Delsarte–Yudin bounds for 192 particles on the sphere S² with the image-screened repulsion 1/r − 1/√(r² + 0.09)

N = 192 classical particles lie on the unit sphere in ℝ³, and r is the chord between two. The energy E sums 1/r − 1/√(r² + 0.09) over all 18336 pairs, and E₀ is its minimum.

Bounds are rounded outwards (lower ones down, upper ones up). Gaps come from the printed bounds, and shares of the gap are rounded so that they add up.

Write 1/r − 1/√(r² + 0.09) as f(t), with t = x·y = 1 − r²/2. The zonal polynomials of S² are P₁ = t, P₂ = (3t² − 1)/2, P₃ = (5t³ − 3t)/2, P₄ = (35t⁴ − 30t² + 3)/8, P₅ = (63t⁵ − 70t³ + 15t)/8, P₆ = (231t⁶ − 315t⁴ + 105t² − 5)/16, … By the addition theorem, each structure factor S_k = 1 + (1/96) Σ_pairs P_k(t) is a sum of squares. For h = Σ c_k P_k,
E = 18432 c₀ − 96 h(1) + Σ_pairs (f − h) + 96 Σ_(k≥1) c_k S_k,
so E₀ ≥ 18432 c₀ − 96 h(1) if h ≤ f and c₁, c₂, … ≥ 0.

Where should h touch f? The uniform moments are ⟨t^j⟩ = 0, 1/3, 0, 1/5, 0, 1/7, 0, 1/9, 0, … If S₁ to S_m vanished, a particle's 191 partners would have Σ t^j = 192⟨t^j⟩ − 1 = −1, 63, −1, 187/5, −1, 185/7, −1, 61/3, −1, … up to j = m. Rule m, the Gauss or Radau quadrature for these sums, puts w partners at each root t of a polynomial. As f's derivatives are nonnegative, its Hermite interpolant there is an h ≤ f. Each has c_k ≥ 0, and proves E₀ ≥ 96 Σ w f. The last column is the rule's own 1 + Σ w P_(m+1)(t), which no real configuration can make negative. The table skips some m, and its entries are calculated from the unrounded t and w.
m | polynomial | t (w) | f(t) | lower bound | S_(m+1)
1 | 191t + 1 | −0.005 (191) | 0.01527 | 280 | −94
2 | (t + 1)(95t − 31) | −1 (47.75), 0.326 (143.25) | 0.005532, 0.02741 | 402 | −104
3 | 94t² + t − 31 | −0.580 (95.49), 0.569 (95.51) | 0.007847, 0.05217 | 550 | −73
4 | (t + 1)(155t² − 60t − 31) | −1 (21.22), −0.294 (97.86), 0.681 (71.92) | 0.005532, 0.01054, 0.07989 | 661 | −78
5 | 305t³ + 5t² − 181t − 1 | −0.776 (53.04), −0.006 (84.86), 0.765 (53.1) | 0.006598, 0.01527, 0.1223 | 781 | −61
7 | 1540t⁴ + 35t³ − 1305t² − 15t + 129 | −0.862 (33.2), −0.344 (62.24), 0.332 (62.25), 0.851 (33.3) | 0.006151, 0.009964, 0.02776, 0.2260 | 967 | −53
16 | degree 9 | −1 (2.35), −0.912 (14.05), …, 0.558 (27.28), 0.802 (19.18), 0.951 (9.19) | 0.005532, 0.005916, …, 0.05028, 0.1547, 0.8784 | 1357.3 | −36
24 | degree 13 | −1 (1.09), −0.959 (6.62), …, 0.740 (14.89), 0.874 (10.73), 0.962 (6.11) | 0.005532, 0.005706, …, 0.1064, 0.2819, 1.171 | 1406.04 | −9.6
25 | degree 13 | −0.986 (3.52), −0.925 (8.04), …, 0.743 (14.6), 0.875 (10.62), 0.962 (6.08) | 0.005591, 0.005853, …, 0.1079, 0.2839, 1.173 | 1406.22 | 5.7
At m = 26, the rule has a root outside (−1, 1). Rule 25 has S₂₇ = 33, S₂₈ = −5.5, S₂₉ = −13, S₃₀ = 3.0, S₃₁ = −3.3.

For an explicit h of degree 5, round the nodes to −0.8, −0.8, 0, 0, 0.8, 0.8 (doubled where h is tangent). Calculated unrounded and shown to 5 decimals, f's divided differences are
order 0: 0.00647, 0.00647, 0.01539, 0.01539, 0.15257, 0.15257
order 1: 0.00532, 0.01116, 0.02259, 0.17147, 1.0374
order 2: 0.00729, 0.01429, 0.1861, 1.08241
order 3: 0.00875, 0.10738, 1.12039
order 4: 0.06164, 0.63313
order 5: 0.35718
h = 0.00647 + 0.00532(t + 0.8) + 0.00729(t + 0.8)² + 0.00875(t + 0.8)²t + 0.06164(t + 0.8)²t² + 0.35718(t + 0.8)²t²(t − 0.8)
= 0.01539 + 0.02259t − 0.12213t² − 0.12121t³ + 0.34739t⁴ + 0.35718t⁵
= 0.04416 + 0.10294 P₁ + 0.11709 P₂ + 0.11026 P₃ + 0.0794 P₄ + 0.04536 P₅.
Here f − h = (t + 0.8)²t²(t − 0.8)² f⁽⁶⁾(ξ)/720 ≥ 0, h(1) = 0.4992 and E₀ ≥ 766.

Rule 25 violates S₂₈ ≥ 0. Linear programs go further, with h ≤ f proved in interval arithmetic.
degree | k > 25 held at S_k ≈ 0 | nearest shells t (w) with w ≥ 0.01, uncertified | lower bound | next S_k ≤ −0.002 (k ≤ 60) | seconds
28 | 28 | 0.743 (14.59), 0.875 (10.62), 0.962 (6.08) | 1406.22 | S₂₉ = −19 | 0.4
29 | 28, 29 | 0.743 (14.52), 0.875 (10.6), 0.962 (6.08) | 1406.25 | S₃₀ = −16 | 0.5
30 | 28, 29, 30 | 0.744 (14.42), 0.875 (10.57), 0.962 (6.08) | 1406.29 | S₃₁ = −22 | 0.5
31 | 28, 29, 30, 31 | 0.745 (14.22), 0.875 (10.52), 0.962 (6.07) | 1406.33 | S₃₂ = −21 | 0.6
60 | 27, 28, 29, 30, 31, 32, 33, 34, 35, 36, 37, 38, 39, 40, 41, 42, 43, 47, 48, 49, 50, 51, 55, 56, 57, 58, 59, 60 | 0.853 (5.68), 0.889 (5.78), 0.962 (5.93) | 1407.11 | – | 1.2

The best of 395 numerical descents has, numerically, the point group I, 4 kinds of site (60 + 60 + 60 + 12) and the Delaunay coordinations 5 (×12), 6 (×180), with t from −1 to 0.967. Its verified energy gives 1407.11 ≤ E₀ ≤ 1409.06. Random positions average 2545, so the correlation energy (the amount that the upper bound saves) is 1136. Relative to the correlation energy, the gap is 99% at degree 1, 89% at 2, 76% at 3, 66% at 4, 55% at 5, 39% at 7, 4.6% at 16, 0.27% at 24, 0.25% at 25, 0.25% at 28, 0.25% at 29, 0.24% at 30, 0.24% at 31 and 0.17% at 60.

Of the remaining gap of 1.95, Σ (f − h) supplies 50.1% (all shares are uncertified, and from unrounded values). Here the trial's pairs are assigned to the relaxed optimum's nearest shell in t, for the first 7 of 27:
r | partners, relaxed | partners, trial | share of gap
0.274 | 5.93 | 5.94 | 46.0%
0.472 | 5.78 | 5.94 | 2.8%
0.543 | 5.68 | 5.63 | 0.4%
0.711 | 10.9 | 10.94 | 0.4%
0.799 | 5.25 | 6.25 | under 0.1%
0.919 | 7.00 | 3.75 | under 0.1%
0.958 | 8.94 | 11.25 | under 0.1%
The S_k supply 49.9%, with 23.9% from those that the next table leaves out. Forbidding P_k at degree 60 adds the last column to the relative gap. A 0 means zero within the solvers' tolerance.
k | c_k | relaxed S_k | trial S_k | share of gap | loss
1 | 0.242 | 0 | 0 | 0% | 111%
2 | 0.328 | 0 | 0 | 0% | 94%
22 | 0.00526 | 0 | 0.15 | 4.0% | 0.40%
23 | 0.00231 | 0 | 0 | 0% | 0.19%
24 | 0.000685 | 0 | 0.22 | 0.7% | 0.033%
25 | 0 | 2.6 | 11 | 0% | 0
26 | 0 | 19 | 6.6 | 0% | 0
27 | 0.000377 | 0 | 0.58 | 1.1% | 0.0042%
28 | 0.000964 | 0 | 2.5 | 12.0% | 0.036%
30 | 0.00208 | 0 | 0.80 | 8.2% | 0.046%

No slack term can exceed the gap, so a ground state has every r ≥ 0.12 (by interval bounds on the last f − h; the trial's least is 0.257) and S₁ ≤ 1.95/(96c₁) ≤ 0.084, or |Σx| ≤ 4.1.